Branching on symmetry in a 2-RDM bound: 6 electrons in 7 orbitals of the molecule B[Si](C)=CF

The molecule C₂H₆BFSi (SMILES B[Si](C)=CF, with its heavy atoms numbered from the left). Bond lengths in Å: Si–C4 1.79; B–H6, B–H7 1.17. We keep 6 electrons in 7 localized RHF/6-31G orbitals, and freeze the other 40. Filled in the mean field: 1 = σ(B–H7), 2 = σ(B–H6), 3 = π(Si–C4). Empty: 4 = p(B), 5 = π*(Si–C4), 6 = σ*(B–H7), 7 = σ*(B–H6).

H = Σ h_pq E_pq + ½ Σ (pq|rs)(E_pq E_rs − δ_qr E_ps), where E_pq = a_p†a_q + b_p†b_q, and a and b annihilate up and down electrons. Our bounds are for this finite model, defined by these rounded integrals, with h_pq = h_qp, (pq|rs) = (qp|rs) = (rs|pq) and all others zero. Repulsion integrals under 8 were replaced by their mean field. All energies are in millihartree.
h11 = −2212, h22 = −2233, h33 = −1372, h44 = −1821, h55 = −1139, h66 = −1437, h77 = −1444, h12 = −95, h16 = −113, h17 = −52, h26 = −34, h27 = −104, h34 = −163, h35 = −59, h45 = −32, h67 = −27
(11|11) = 625, (11|22) = 336, (11|33) = 169, (11|44) = 402, (11|55) = 166, (11|66) = 593, (11|77) = 361, (22|22) = 626, (22|33) = 181, (22|44) = 404, (22|55) = 175, (22|66) = 363, (22|77) = 594, (33|33) = 348, (33|44) = 210, (33|55) = 359, (33|66) = 175, (33|77) = 183, (44|44) = 468, (44|55) = 204, (44|66) = 414, (44|77) = 413, (55|55) = 389, (55|66) = 172, (55|77) = 178, (66|66) = 606, (66|77) = 384, (77|77) = 607
(12|12) = 11, (14|14) = 33, (16|16) = 144, (17|17) = 19, (24|24) = 34, (26|26) = 19, (27|27) = 144, (34|34) = 23, (35|35) = 112, (46|46) = 29, (47|47) = 28, (67|67) = 20
(11|12) = 11, (11|16) = −54, (11|26) = 26, (11|27) = 70, (11|34) = 50, (11|35) = 30, (11|45) = −14, (22|12) = 11, (22|16) = 70, (22|17) = 26, (22|27) = −54, (22|34) = 49, (22|35) = 22, (22|45) = −12, (22|67) = 8, (33|16) = 20, (33|26) = −9, (33|27) = 16, (33|34) = −35, (33|35) = −46, (33|45) = 8, (33|67) = −10, (44|12) = 11, (44|16) = 74, (44|27) = 74, (44|34) = 58, (44|35) = 32, (44|45) = −14, (55|16) = 19, (55|26) = −9, (55|27) = 15, (55|34) = −39, (55|35) = −58, (55|45) = 11, (55|67) = −10, (66|12) = 8, (66|16) = −59, (66|26) = 20, (66|27) = 74, (66|34) = 52, (66|35) = 30, (66|45) = −14, (77|12) = 8, (77|16) = 73, (77|17) = 20, (77|27) = −61, (77|34) = 50, (77|35) = 25, (77|45) = −13
(12|17) = 13, (12|26) = 13, (12|67) = 12, (14|24) = 17, (14|46) = 28, (14|47) = 15, (16|27) = 21, (16|34) = 11, (17|26) = 12, (17|67) = 16, (24|46) = 15, (24|47) = 28, (26|67) = 16, (27|34) = 12, (27|35) = 8, (34|35) = 18, (35|45) = −24, (46|47) = 14

We want a narrow window on the energy E of the lowest singlet. Does symmetry help more than further positivity conditions? The variational 2-RDM (two-electron reduced density matrix) lower bound, or bootstrap, is a semidefinite program. Its unknowns are the one- and two-body moments (expectation values), and it minimizes ⟨H⟩ under conditions that the true state meets. The moments that it finds, the minimizer, need not be those of any state. They can be taken real, and averaged over spin rotations and the changes of orbitals' signs that leave H unchanged. We start with the sum rules ⟨N⟩ = 6, ⟨E_pq N⟩ = 6⟨E_pq⟩ and ⟨S²⟩ = 0, and with ⟨O†O⟩ ≥ 0 for every O that removes two electrons (the P condition), adds two (Q) or moves one (G). Our plan from the start is to branch on a symmetry. In the first step we compare that with some cheap conditions, and then we set a target for the gap. At each later step we try further conditions, going on to larger ones, up to a limit, if none gains much. We shortlist them by their results, and from that list keep the cheapest that meets the target, or else the cheapest that gains at least three quarters as much as the best.

For orbital 1, say, α1 = a1†a1, β1 = b1†b1, α1′ = 1 − α1, n1 = E11, m1 = 2 − n1, S1 is its spin, and z1, s1 and d1 project on zero, single and double occupation. A configuration lists the number of electrons in each orbital. The upper bound comes from a trial state, here the lowest singlet eigenvector, at −7373.813. Its main configurations, with their weights rounded down, are 2220000 91.1%, 2200200 5.4%, 2201100 1.3%, 0220020 0.67%, 2020002 0.67%, 2202000 0.18%. Numbers are computed in floating point unless they are called proved. Proved bounds are rounded outwards. Unproved energies and gains can be off by 1 in their last digit, as we round them so that they add up. Working uses the printed numbers, an expectation value given without working uses the unrounded moments, and a 0 may be a small number rounded.

Step 1. P, Q and G give −7376.785, which leaves a gap of 2.972. We show a few of the moments, rounded, in units of 10⁻⁴. We mostly pick ones that differ a lot from the trial state's, or that a test below depends on.
moment | meaning | trial state | minimizer
d4 | p(B) doubly occupied | 43 | 74
m1m2 | holes in σ(B–H7) times holes in σ(B–H6) | 16 | 135
m1m3 | holes in σ(B–H7) times holes in π(Si–C4) | 28 | 134
m1n5 | holes in σ(B–H7) times electrons in π*(Si–C4) | 22 | 113
m3n5 | holes in π(Si–C4) times electrons in π*(Si–C4) | 2506 | 2546
E61² | a pair from σ(B–H7) to σ*(B–H7) | −1707 | −1780
E72² | a pair from σ(B–H6) to σ*(B–H6) | −1703 | −1774
Against the trial state, the minimizer changes the terms of H that move no electrons by +5.04. Among the others, it saves most on moving a pair from σ(B–H7) to σ*(B–H7) (−1.05), then a pair from σ(B–H6) to σ*(B–H6) (−1.03), then two electrons from σ(B–H7) and σ(B–H6) to p(B) (−0.82).
With K = n4 + n5 + n6 + n7 electrons excited, ⟨K(K − 1)⟩/⟨K⟩ would be 1 for double excitations alone. It is 1.06 in the trial state and 1.30 in the minimizer, whose excitations come in larger bunches.

To find the numbered tests, we scan thousands of simple inequalities at the minimizer, and pick a few that it breaks, favouring short ones with a large estimated gain.

(1) An odd number of electrons in π(Si–C4) and π*(Si–C4) leaves a net spin. With Y = m3 − n5 − 1 and T = S3 + 2 S4 + S5, Y + 2Tz is odd, so its square is at least 1, and averaging over rotations gives 3Y² + 4T² ≥ 3.
⟨Y²⟩ = ⟨1 − m3 + 3 n5 + 2 z3 + 2 d5 − 2 m3n5⟩ = 10000 − 1513 + 3(1275) + 2(726) + 2(567) − 2(2546) = 9806
⟨T²⟩ = ⟨¾ s3 + 3 s4 + ¾ s5 + 4 S3·S4 + 2 S3·S5 + 4 S4·S5⟩ = ¾(60) + 3(149) + ¾(141) + 4(−21) + 2(−1) + 4(−99) ≈ 116
⟨3Y² + 4T² − 3⟩ = 3(9806) + 4(116) − 30000 = −118, which is impossible. The trial state gives 7.4.

Erdahl's T1 condition is ⟨O†O + OO†⟩ ≥ 0 for any sum O of products of three annihilators. The three-body terms cancel. T2 is like T1, but for products of a creator followed by two annihilators. Braces limit O to some orbitals. Three sets in braces give the orbitals for each of O's three factors. Doublet or quartet limits O to that spin.
A condition's cost is its number of Lagrange multipliers: one for an equation or inequality, and r(r + 1)/2 for each spin block with r rows, which makes 3724 for P, Q and G. Its least eigenvalue is that of its matrix at the current minimizer, in the moments' units, with a row for each distinct product of operators. Its gain is the rise in the bound when we add it and solve again.
To search for good orbitals for a type of condition, we estimate the gains of many choices, solve with up to three of the most promising, and list the best. Other candidates may just take the orbitals of a numbered test. In all we solve with 10 conditions, and list 6.
condition | cost | least eigenvalue | gain
(1) alone | 1 | – | 0.039
T2 on {1,2} | 39 | −8.1 | 0.123
quartet T2 on {1,2}†{1,6,7}{2,6,7} | 78 | −21 | 0.761
(1) for every choice of orbitals | 105 | – | 0.039
doublet T2 on {1,2}†{1,2}{6,7} | 136 | −23 | 0.406
quartet T1 on {1,2,3,4,6,7} | 210 | −16 | 0.135

Now consider symmetry. Every term of H changes the number of electrons in {3,4,5} by an even amount, so an eigenstate can be taken to have a definite parity there, which is that of the number of singly occupied orbitals.
{3,4,5} is even in the trial state, which requires four inequalities. The minimizer does worst on s3 − s4 + s5 ≥ 0, with ⟨s3 − s4 + s5⟩ = 60 − 149 + 141 = 52, which passes this test.

We can ask that a few orbitals have a positive reduced density matrix, with only the electron numbers and spins that the other orbitals can complete. Its higher moments are new unknowns, shared with any other condition on those orbitals.
We can add the density matrix of such a set with both parities, or branch: solve once with only its even states and once with only its odd ones, and take the lower of the two bounds.
orbitals | both parities | even | odd | gain
{3,4,5} | −7376.479 | −7376.346 | −7156.418 | 0.439
As planned, we branch on {3,4,5}, which gains less than the best of the conditions above, even though we put a low cap on their cost. The density matrix with both parities already gives 0.306 of that gain. Adding all of T1 instead would gain 2.114 at a cost of 6958. The odd branch is already above the trial state, so only the even one needs more work, and its gap is 2.533. We set a target of 0.2. From now on, a density matrix keeps only the states that can occur in that branch.

Step 2.
moment | meaning | trial state | minimizer
z2 | σ(B–H6) empty | 83 | 94
m1m2 | holes in σ(B–H7) times holes in σ(B–H6) | 16 | 130
n5n7 | electrons in π*(Si–C4) times electrons in σ*(B–H6) | 20 | 133
E21 | an electron from σ(B–H7) to σ(B–H6) | −9 | 3
E72² | a pair from σ(B–H6) to σ*(B–H6) | −1703 | −1763
⟨K(K − 1)⟩/⟨K⟩ is 1.31, against 1.06 in the trial state.

The negative eigenvalues of the whole T2 matrix, over spin orbitals, add up to −3833 in those units, with most weight on products of the orbitals 5†27 (4%), 2†16 (3%), 3†16 (3%) and 1†27 (3%).

(2) This tests the amplitude for moving an electron from σ(B–H7) to σ(B–H6) with the T2 operators u = b1†a1a2 and v = b2†a1a2, writing (u,v) for ⟨u†v + vu†⟩.
(u,u) = ⟨α1β1′α2 + α1′β1α2′⟩ = ⟨½ m1 − z1 + ⅔ S1·S2⟩ = ½(205) − 93 + ⅔(−10) ≈ 2.8
(v,v) = ⟨α1α2β2′ + α1′α2′β2⟩ = ⟨½ m2 − z2 + ⅔ S1·S2⟩ = ½(210) − 94 + ⅔(−10) ≈ 4.3
(u,v) = ⟨−b2†b1 + b2†b1α1′ + b2†b1α2′⟩ = ⟨−½ E21 + ½ m2E21 + ½ E21m1⟩ = −½(3) + ½(−10) + ½(−8) = −10.5
For O = u + v, (O,O) = 2.8 + 4.3 + 2(−10.5) = −13.9, which is impossible. The trial state gives 3.6.

T2′ extends T2 by letting each of its two squares add its own single annihilators, on any of the same orbitals, to O. A density matrix has a row for each allowed state. Higher moments are chosen to make the least eigenvalue as large as possible, even where kept conditions share them.
We solve with 13 conditions, and list 7.
condition | cost | least eigenvalue | gain
(2) with any coefficients | 3 | −6.9 | 0.091
quartet T2 on {1,2}†{1,6,7}{2,6,7} | 78 | −17 | 0.639
T2′ on {1,2} | 81 | −6.9 | 0.091
quartet T2 on {1,2,6}†{1,6,7}{2,6,7} | 171 | −19 | 0.923
quartet T2 on {1,2,6,7} | 300 | −19 | 1.326
density matrices of {1,2,4}, {1,2,6} and {1,2,7} | 315 | −2.2 | 0.691
T2 on {1,2,6} | 423 | −18 | 0.268
We keep quartet T2 on {1,2,6,7}, and the gap falls to 1.207.

Step 3.
moment | meaning | trial state | minimizer
m1m3 | holes in σ(B–H7) times holes in π(Si–C4) | 28 | 171
m1n5 | holes in σ(B–H7) times electrons in π*(Si–C4) | 22 | 128
m2n7 | holes in σ(B–H6) times electrons in σ*(B–H6) | 302 | 323
m3n7 | holes in π(Si–C4) times electrons in σ*(B–H6) | 27 | 132
E54 | an electron from p(B) to π*(Si–C4) | 456 | 484
⟨K(K − 1)⟩/⟨K⟩ is 1.28, against 1.06 in the trial state.

The negative eigenvalues of T1 add up to −841, led by 237 (22%), 156 (9%), 146 (7%) and 235 (6%). Those of T2 add up to −3323, led by 5†27 (6%), 3†16 (4%), 4†27 (2%) and 1†35 (2%).

(3) An odd number of electrons in σ(B–H6), π(Si–C4) and σ*(B–H6) leaves a net spin. With Y = m2 + m3 − n7 − 1 and T = S2 + S3 + S7, Y + 2Tz is odd, so 3Y² + 4T² ≥ 3.
⟨Y²⟩ = ⟨1 − m2 − m3 + 3 n7 + 2 z2 + 2 z3 + 2 d7 + 2 m2m3 − 2 m2n7 − 2 m3n7⟩ = 10000 − 195 − 1483 + 3(163) + 2(88) + 2(730) + 2(76) + 2(55) − 2(323) − 2(132) = 9799
⟨T²⟩ = ⟨¾ s2 + ¾ s3 + ¾ s7 + 2 S2·S3 + 2 S2·S7 + 2 S3·S7⟩ = ¾(19) + ¾(24) + ¾(11) + 2(−7) + 2(−2) + 2(−3) = 16.5
⟨3Y² + 4T² − 3⟩ = 3(9799) + 4(16.5) − 30000 = −537, which is impossible. The trial state gives 53.

We solve with 28 conditions, and list 12.
condition | cost | least eigenvalue | gain
(3) alone | 1 | – | 0.007
(3) for every choice of orbitals | 35 | – | 0.009
T2 on {1,2} | 39 | 2.0 | 0.000
quartet T2 on {2,5,7} | 45 | −17 | 0.006
T2′ on {1,2} | 81 | 2.0 | 0.000
quartet T2 on {1,2,6}†{1,6,7}{2,6,7} | 171 | 0.25 | 0.000
T1 on {1,2,4,6} | 220 | −10 | 0.207
T2 on {3,5,6,7}†{6}{1,2,4} | 378 | −13 | 0.032
density matrices of {1,3,6}, {1,4,6}, {2,4,7} and {2,5,7} | 420 | −1.3 | 0.194
T1 on {1,2,4,6,7} | 875 | −11 | 0.589
quartet T2 on {1,2,4}†{1,4,5,6,7}{2,4,5,6,7} | 1035 | −7.2 | 0.099
T2 on {3,4,5}†{2,4}{1,2,6,7} | 1266 | −22 | 0.034
The last addition has cut the gain of T2′ on {1,2} from 0.091 to 0.000. We keep T1 on {1,2,4,6,7}, and the gap falls to 0.618.

Step 4.
moment | meaning | trial state | minimizer
m1m3 | holes in σ(B–H7) times holes in π(Si–C4) | 28 | 130
m1n5 | holes in σ(B–H7) times electrons in π*(Si–C4) | 22 | 119
m2n7 | holes in σ(B–H6) times electrons in σ*(B–H6) | 302 | 311
n5n7 | electrons in π*(Si–C4) times electrons in σ*(B–H6) | 20 | 105
E54 | an electron from p(B) to π*(Si–C4) | 456 | 481
Against the trial state, the minimizer changes the terms of H that move no electrons by +1.88. Among the others, it saves most on moving an electron from p(B) to π*(Si–C4) (−0.40), then an electron from σ(B–H6) to σ*(B–H6) (−0.24), then an electron from σ(B–H7) to σ*(B–H7) (−0.22).

The negative eigenvalues of T1 add up to −493, led by 237 (37%), 156 (20%), 127 (5%) and 234 (4%). Those of T2 add up to −1779, led by 5†27 (10%), 3†16 (7%), 4†27 (3%) and 5†35 (3%).

(4) This tests a diagonal element of T2 on σ(B–H6), π*(Si–C4) and σ*(B–H6), with u = E57a2.
(u,u) = ⟨n7 + ½ m2n5 − ½ m2n7 − ½ n5n7 − 2 S5·S7⟩ = 160 + ½(17) − ½(311) − ½(105) − 2(−1) = −37.5, which is impossible. The trial state gives 6.6. Mixing in 37.5/44.1 ≈ 85% of the trial state would repair it, so alone it can close at most that much of the gap.

(5) This tests the spins and occupations of σ(B–H6), π*(Si–C4) and σ*(B–H6) with the T2 operators u = a5†a2a7 and v = b5†b2a7.
(u,u) = ⟨α2α5′α7 + α2′α5α7′⟩ = ⟨½ n7 + ¼ m2n5 − ¼ m2n7 − ¼ n5n7 − ⅓ S2·S5 + ⅓ S2·S7 − ⅓ S5·S7⟩ = ½(160) + ¼(17) − ¼(311) − ¼(105) − ⅓(0) + ⅓(−3) − ⅓(−1) ≈ −20.4, which is already impossible
(v,v) = ⟨β2β5′α7 + β2′β5α7′⟩ = ⟨½ n7 + ¼ m2n5 − ¼ m2n7 − ¼ n5n7 − ⅓ S2·S5 − ⅓ S2·S7 + ⅓ S5·S7⟩ = ½(160) + ¼(17) − ¼(311) − ¼(105) − ⅓(0) − ⅓(−3) + ⅓(−1) ≈ −19.1, which is already impossible
(u,v) = ⟨a2†b5†b2a5⟩ = ⟨−⅔ S2·S5⟩ = −⅔(0) = 0
For O = u − v, (O,O) = −20.4 + (−19.1) − 2(0) = −39.5, which is impossible. The trial state gives 6.6.

We solve with 23 conditions, and list 12. From a long list like this one we also drop some at random, but never the best of all.
condition | cost | least eigenvalue | gain
(4) alone | 1 | – | 0.009
T2 on {5}†{2}{7} | 4 | −21 | 0.011
T2′ on {5}†{2}{7} | 37 | −21 | 0.011
density matrix of {2,5,7} | 105 | −1.3 | 0.011
T1 on {1,2,4,6} | 220 | 0.13 | 0.000
density matrices of {1,3,6}, {2,5,7}, {3,4,6} and {3,6,7} | 420 | −1.3 | 0.011
T2 on {2,5,7} | 423 | −21 | 0.011
T1 on {1,2,3,4,7} | 875 | −24 | 0.017
quartet T2 on {1,2,4,6,7} | 1275 | −1.4 | 0.101
density matrices of {2,4,5,7} and {2,5,6,7} | 1727 | −0.51 | 0.049
T1 on {1,2,3,4,5,7} | 2695 | −25 | 0.035
all of T1 | 6958 | −26 | 0.205
We keep all of T1, and the gap falls to 0.413.

Step 5.
moment | meaning | trial state | minimizer
n4 | electrons in p(B) | 230 | 244
m1m2 | holes in σ(B–H7) times holes in σ(B–H6) | 16 | 44
m1n7 | holes in σ(B–H7) times electrons in σ*(B–H6) | 10 | 26
m2n6 | holes in σ(B–H6) times electrons in σ*(B–H7) | 10 | 27
E54 | an electron from p(B) to π*(Si–C4) | 456 | 468

The negative eigenvalues of T2 add up to −199, led by 4†35 (5%), 6†16 (4%), 7†27 (4%) and 6†35 (3%).

We solve with 7 conditions, and list 5.
condition | cost | least eigenvalue | gain
quartet T2 on {1,2,4,6,7} | 1275 | −0.44 | 0.036
density matrices of {1,2,6,7} and {3,5,6,7} | 1323 | −0.17 | 0.125
T2 on {1,2,6,7} | 2380 | −1.2 | 0.003
quartet T2 | 10878 | −1.9 | 0.091
T2 on {1,2,3,4,6,7}†{1,2,4,5,6,7}{1,2,3,4,5,6,7} | 49617 | −3.7 | 0.229
We keep T2 on {1,2,3,4,6,7}†{1,2,4,5,6,7}{1,2,3,4,5,6,7}, and the gap falls to 0.184.

That meets the target. Without branching, the same additions and the density matrix of {3,4,5} with both parities would leave 0.191. For comparison, the even branch would leave 0.707 with all of T1 at a cost of 6958, or 0.035 with all of T2′ at a cost of 74781.

For the conditions that we kept, the Lagrange multipliers write H as a constant plus terms with nonnegative expectation values (a sum-of-squares certificate, too long to print). Rounding them and the trial state, checking in exact arithmetic and rounding the result outwards proves that the odd branch is at least −7156.419, and that −7373.998 ≤ E ≤ −7373.813.
Evaluating the certificate in the trial state shows where the remaining gap is, rounded so as to add up: 0.013 in P, 0.009 in Q, 0.035 in G, 0.005 in the density matrix of {3,4,5}, 0.029 in all of T1 and 0.093 in T2 on {1,2,3,4,6,7}†{1,2,4,5,6,7}{1,2,3,4,5,6,7}. The other conditions have under 0.001 each.